Three different atoms in a one-dimensional trap

Atoms A, B and C of masses 2, 1 and 1 move on a continuous line, each in a harmonic trap with ħ = ω = 1. Pairs repel by gδ(x − x′), with g(AB) = 0, g(AC) = 3 and g(BC) = 2. E is the third level of even parity of the internal motion, without the centre of mass's ½.

Bounds are rounded outwards (lower ones down, upper ones up). Gaps come from the printed numbers.

In mass-scaled coordinates this is a plane oscillator, where a pair of reduced mass μ makes a δ line of strength γ = g√μ: 3√(2/3) = 2.4495 for AC and 2√(1/2) = 1.4142 for BC. Each ordering fills a wedge of angle φ, with cos²φ = (2/3) × (2/3)/2² = 1/9 (70.529°) for BAC, cos²φ = (2/3) × (1/2)/1² = 1/3 (54.736°) for ABC and cos²φ = (2/3) × (1/2)/1² = 1/3 (54.736°) for ACB. Free levels are 1, 3, 3, 3, 5, 5, 5, 5, …, and hard cores on all three pairs give 1 + 180°/54.736° in ACB, so 3 ≤ E ≤ 4.289.

In the free states with (2, 0), (1, 1) and (0, 2) quanta along and across AB, √π V = 2.4495 × [[11/27, −4/27, 4/27], [−4/27, 8/27, 10/27], [4/27, 10/27, 43/54]] + 1.4142 × [[1/3, 0, 1/3], [0, 2/3, −1/3], [1/3, −1/3, 1/2]] ≈ [[1.469, −0.363, 0.834], [−0.363, 1.669, 0.436], [0.834, 0.436, 2.658]], with eigenvalues 0.739, 1.932 and 3.125, so first order estimates 3 + 1.932/√π = 4.090.

Weinstein weakens each line by letting it act on only n Hermite modes. With G their free resolvent, each negative eigenvalue of 1/γ + G(ε) is a level lifted above ε. Take ε = 3.2 and the mode exp(−x²/2), which leaves 2.7 for the motion across. On one line G = Γ(−1.1)/2Γ(−0.6) = −1.3139. Between lines √π G = Σⱼ C(2j, j) 4⁻ʲ cos²ʲφ/(2j + 1 − ε):
AC and BC: −1/2.2 − (1/6)/0.2 + (1/24)/1.8 + (5/432)/3.8 + (35/10368)/5.8 + …, so the whole series gives G = −0.7114.
On AC and BC, 1/γ + G = [[0.4082 − 1.3139, −0.7114], [−0.7114, 0.7071 − 1.3139]], with eigenvalues −1.48 and −0.029. Of four free levels under 3.2, two can stay, so E ≥ 3.2. At 3.25, [[−0.613, −0.611], [−0.611, −0.314]] lifts one of four, too few.

Rayleigh–Ritz with polynomials in each wedge's polar coordinates gives upper bounds. Gaps are relative to the shift from 3, about 0.579.
n | trial functions | lower | upper | gap | time
1 | hard cores | 3.20 | 4.29 | 188% | 60 ms
2 | 19 | 3.578 | 3.610 | 5.5% | 70 ms
4 | 61 | 3.57925 | 3.57949 | 0.041% | 90 ms
8 | 127 | 3.579405 | 3.579466 | 0.011% | 0.12 s
16 | 271 | 3.579445 | 3.579465 | 0.0035% | 0.23 s
32 | 433 | 3.5794581 | 3.5794645 | 0.0011% | 0.56 s
So 3.5794581 ≤ E ≤ 3.5794645. Eight modes give 3.338 without AC (whose trial ⟨V⟩ is 0.281) and 3.498 without BC (whose trial ⟨V⟩ is 0.009).

The same methods enclose the other low levels of this symmetry.
level | free | bounds (lower at n = 8) | all cores hard
lowest | 1 | [2.00011, 2.00065] | 1 + 180°/70.529° ≈ 3.552 in BAC
second | 3 | [3.410363, 3.410425] | 1 + 180°/54.736° ≈ 4.289 in ABC
fourth | 3 | [3.9121, 3.9134] | 3 + 180°/70.529° ≈ 5.552 in BAC
fifth | 5 | [5.089721, 5.089722] | 1 + 360°/70.529° ≈ 6.104 in BAC
sixth | 5 | [5.35774, 5.35790] | 3 + 180°/54.736° ≈ 6.289 in ABC

Scaling all couplings:
g(AC), g(BC) | lower at n = 16 | upper
0.3, 0.2 | 3.1016633 | 3.1016635
1.5, 1 | 3.3863210 | 3.3863277
6, 4 | 3.790591 | 3.790631
30, 20 | 4.1677856 | 4.1677934